Zero-point energy of ³¹P¹⁶O⁻ from local energies

The ³Σ⁻ state of ³¹P¹⁶O⁻, not rotating and with electron spin ignored, is modelled in cm⁻¹ on the whole line by

H = −5.769 d²/dx² + V, V = 45150y² − 1600y³ + 2700y⁴, y = 1 − e⁻ˣ < 1.

Here x = 1.9(r − 1.555) for a bond length r in Å, and the reduced mass 10.548 u gives the kinetic coefficient K = 5.769. V was fitted to CCSD(T)/def2-TZVPPD energies from 1.36 to 1.87 Å (rms error 4 cm⁻¹ about its unrounded minimum) and made to keep a single well outside that range; the rounded numbers define H.

Enclose the lowest eigenvalue E₀, and test the spectroscopic formulas for ³¹P¹⁶O⁻ against it. All claims are about this model, not about experiment.

Bounds, including any figure marked "at least", are rounded outwards (lower ones down, upper ones up). Slacks and percentages come from the printed numbers.

Expanding, V = 45150(x² − 1.035x³ + 0.6963x⁴ + …). Perturbation theory then gives levels Y₀₀ + ωₑ(v + ½) − ωₑxₑ(v + ½)², with ωₑ = 2√(5.769·45150) = 1020.72592, ωₑxₑ = 5.57176 and Dunham's constant Y₀₀ = 0.15334.

A Morse curve D(y − η)² has levels (2v + 1)√(KD)(1 − η) − K(v + ½)². With D = 44934 and η = 7×10⁻⁵, V minus that curve is about −0.0002202 + 6.291y + 216y² − 1600y³ + 2700y⁴, which is at least −0.05 (lowest at y = −0.013). So

E₀ ≥ √(5.769·44934)·0.99993 − 5.769/4 − 0.05 ≥ 507.6.

For A = d/dx + W(y), H = K A†A + U with U = V − KW² + K(1 − y)dW/dy, so E₀ ≥ min U. A linear W repeats the Morse comparison. A term wy² in W would cancel the −1600y³ at w ≈ −1.57, and keeps U bounded below for |w| < √(2700/5.769) = 21.6. Take

W = −0.5177 + 88.505y − 1.57y²,
U ≈ 509.039 − 0.03994y − 30.62y² + 3.238y³ + 2686y⁴.

U has minima 508.954 at y = −0.076 and 508.950 at y = 0.075, so E₀ ≥ 508.95. That removes 89% of the Morse bound's slack. It is still 0.17 under the best upper bound below, 509.121939. In an uncertified grid solution the discarded K⟨A†A⟩ accounts for 0.00016 cm⁻¹, and the rest is the mean of U above the bound.

From above, take φ = exp(−88.07x − 88.6e⁻ˣ). Integrating by parts, 177.2⟨yⁿ⁺¹⟩ = (1.06 − n)⟨yⁿ⟩ + n⟨yⁿ⁻¹⟩, so ⟨y⟩ = 0.005982, ⟨y²⟩ = 0.0056453663, ⟨y³⟩ = 3.757×10⁻⁵ and ⟨y⁴⟩ = 9.5165×10⁻⁵. The kinetic energy is 5.769·88.07/2, and

E₀ ≤ ⟨H⟩ ≈ 254.03792 + 254.88829 − 0.06011 + 0.25695, at most 509.1231.

The local energy Hφ/φ ≈ 509.51 + 30.67y − 136.4y² − 1600y³ + 2700y⁴ has variance σ² = 3.4276. Also V ≥ 44900y², which puts E₁ above 1513. Temple's inequality, E₀ ≥ ⟨H⟩ − σ²/(E₁ − ⟨H⟩), then lowers ⟨H⟩ by 3.4276/(1513 − 509.1231) ≈ 0.00341, to E₀ ≥ 509.1196.

Now multiply φ by a polynomial F(y). Any positive ψ gives Barta's bound E₀ ≥ min Hψ/ψ, which is the factorization with W = −ψ′/ψ; a linear program chooses F for it. Temple's bound uses the F of lowest energy (Ritz's). Each slack is the distance below 509.121939, relative to the anharmonic shift |E₀ − ωₑ/2| = 1.24.

degree ≤ | Barta | slack | Temple | slack | Ritz (upper) | time
0 | 459.1 | 4030% | 509.1196 | 0.19% | 509.1231 | 200 ms
2 | 506.5 | 211% | 509.1195 | 0.20% | 509.1230 | 400 ms
4 | 509.00 | 9.8% | 509.121937 | 0.00016% | 509.121939 | 500 ms
6 | 509.12116 | 0.063% | 509.121938 | 8.1×10⁻⁵% | 509.121939 | 700 ms
8 | 509.121897 | 0.0034% | 509.121938 | 8.1×10⁻⁵% | 509.121939 | 1.1 s

Barta's certificate for degree ≤ 4 is F = 1 − 0.01231y + 0.04y² + 0.55y³ + 0.203y⁴. Its local energy dips to 5245 at y = −1.815, 509.005 at y = −0.073 and 509.005 at y = 0.071, while φ has an rms width of 0.075 in y. Sturm's theorem shows that neither F nor (H − 509)(Fφ)/φ has a root with y ≤ 1.

Barta's bound passes Temple's for φ alone at degree 6. For ³¹P¹⁶O⁻ the best enclosure is 509.121938 ≤ E₀ ≤ 509.121939 cm⁻¹. Hence ωₑ/2 = 510.36 is too high by at least 1.2, ωₑ/2 − ωₑxₑ/4 = 508.970 is too low by at least 0.15 and ωₑ/2 − ωₑxₑ/4 + Y₀₀ = 509.12336 is too high by at least 0.0014.

Gaps and ratios use the printed bounds unless stated. Intermediate decimals and uncertified values are each rounded from full precision. The final lower bound is the table's at degree 6, and the worked certificates are lower rungs.